Bounds on the spin states of two spin-1/2 ions joined by a ligand at 120°

The cluster has four orbitals and six electrons, with model parameters in eV:
- ions A and B: orbital d₁ at ε = −2; U = 4
- ligand L: orbitals x and y at ε = −8; U = 4, J = 0.8
Each atom has Σ εᵢnᵢ + U Σ nᵢ↑nᵢ↓, plus Kanamori's (U − 5J/2)nᵢnⱼ − 2J Sᵢ·Sⱼ + J(c†ᵢ↑c†ᵢ↓cⱼ↓cⱼ↑ + h.c.) for each pair of its orbitals. The hopping −t Σσ (c†ᵢσ cⱼσ + h.c.) has t = 1.04 for A(d₁)–L(x); t = −1.04 for B(d₁)–L(x); t = 0.6 for A(d₁)–L(y) and B(d₁)–L(y).

E(S) is this finite model's lowest energy with total spin S, measured from −20 eV, the rounded minimum without hopping. Which spin is lowest, and how much of the Hilbert space does a proof need?

Bounds are rounded outwards (lower ones down, upper ones up, after a tiny safety margin that can shift even round values). Differences and percentages come from the printed numbers.

Write n(s) for an atom with n electrons and spin s. The atomic multiplets used below are
- A and B: 0(0) at 0; 1(1/2) at −2; 2(0) at 0
- L: 2(1) at −14.4; 2(0) at −12.8 and −11.2; 3(1/2) at −16; 4(0) at −16

Sort the states of spin S into classes by the multiplet on each atom, merging classes that differ by a symmetry of the bond pattern. If a state's parts have lengths xₖ, then ⟨H⟩ ≥ Σ fₖxₖ² − 2Σ τₖₗxₖxₗ, where fₖ is class k's atomic energy and τₖₗ, for l < k, is the norm of the hopping between two classes. So this comparison matrix's lowest eigenvalue bounds E(S) from below. The matrix has five classes for S = 0 and three classes for S = 1.

class | A L B | f | τ to earlier rows, S = 0 | τ to earlier rows, S = 1 | x² at the bound, S = 0 | true weight
1 | 1(1/2) 4(0) 1(1/2) | 0 | – | – | 0.582 | 0.665
2 | 2(0) 3(1/2) 1(1/2) | 2 | 1.70 to 1 | 1.70 to 1 | 0.358 | 0.307
3 | 2(0) 4(0) 0(0) | 4 | 1.70 to 2 | no such state | 0.036 | 0.013
4 | 2(0) 2(1) 2(0) | 5.6 | no such state | 1.70 to 2 | – | –
5 | 2(0) 2(0) 2(0) | 7.2 | 1.70 to 2 | no such state | 0.014 | 0.012
6 | 2(0) 2(0) 2(0) | 8.8 | 1.70 to 2 | no such state | 0.010 | 0.003

With their entries unrounded, the matrices' lowest eigenvalues are at least −1.331 and −1.087. Next, keep all states below a cut in f. Alone they give an upper bound. Keeping their coupling to the rest, whose own block is replaced by floors from its comparison matrix, gives a lower bound. For S = 0 the cuts keep 1, 5 and 7 of 10 states. The last row is a verified diagonalization, and the others took 0.04 s in all.

method | E(0) | E(1)
classes by charge alone | ≥ −1.290 | ≥ −1.087
classes by multiplet | ≥ −1.331 | ≥ −1.087
cut at 1 eV | [−1.331, 0.001] | [−1.087, 0.001]
cut at 3 eV | [−1.141, −0.970] | [−1.059, −0.970]
cut at 6 eV | [−1.141, −1.013] | [−1.059, −1.058]
all states | [−1.1408, −1.1407] | [−1.0590, −1.0589]

For S = 0 the multiplet bound misses the last row's upper end by 0.1903 eV, or 17% of |E(0)|, which measures the gain from hopping. Making the true state's couplings between classes all negative changes nothing, so the slack comes from its parts not attaining the norms and floors. Finer classes needn't help: for S = 0, splitting the charge classes by multiplet lowers the bound. The ground state is a singlet, and the triplet is 81.7 to 81.9 meV higher. Given its upper bound, the rows down to classes by charge alone already exclude the other spin shown.

With every hopping scaled, the bound by multiplet and a numerical eigenvector give these brackets.

factor | E(0) | E(1) | width/|E(0)|
0.25 | [−0.0901, −0.0880] | [−0.08765, −0.08732] | 2.4%
0.5 | [−0.358, −0.332] | [−0.3269, −0.3231] | 7.8%
1.5 | [−2.650, −2.206] | [−2.036, −1.970] | 20%
2 | [−4.126, −3.417] | [−3.078, −2.967] | 21%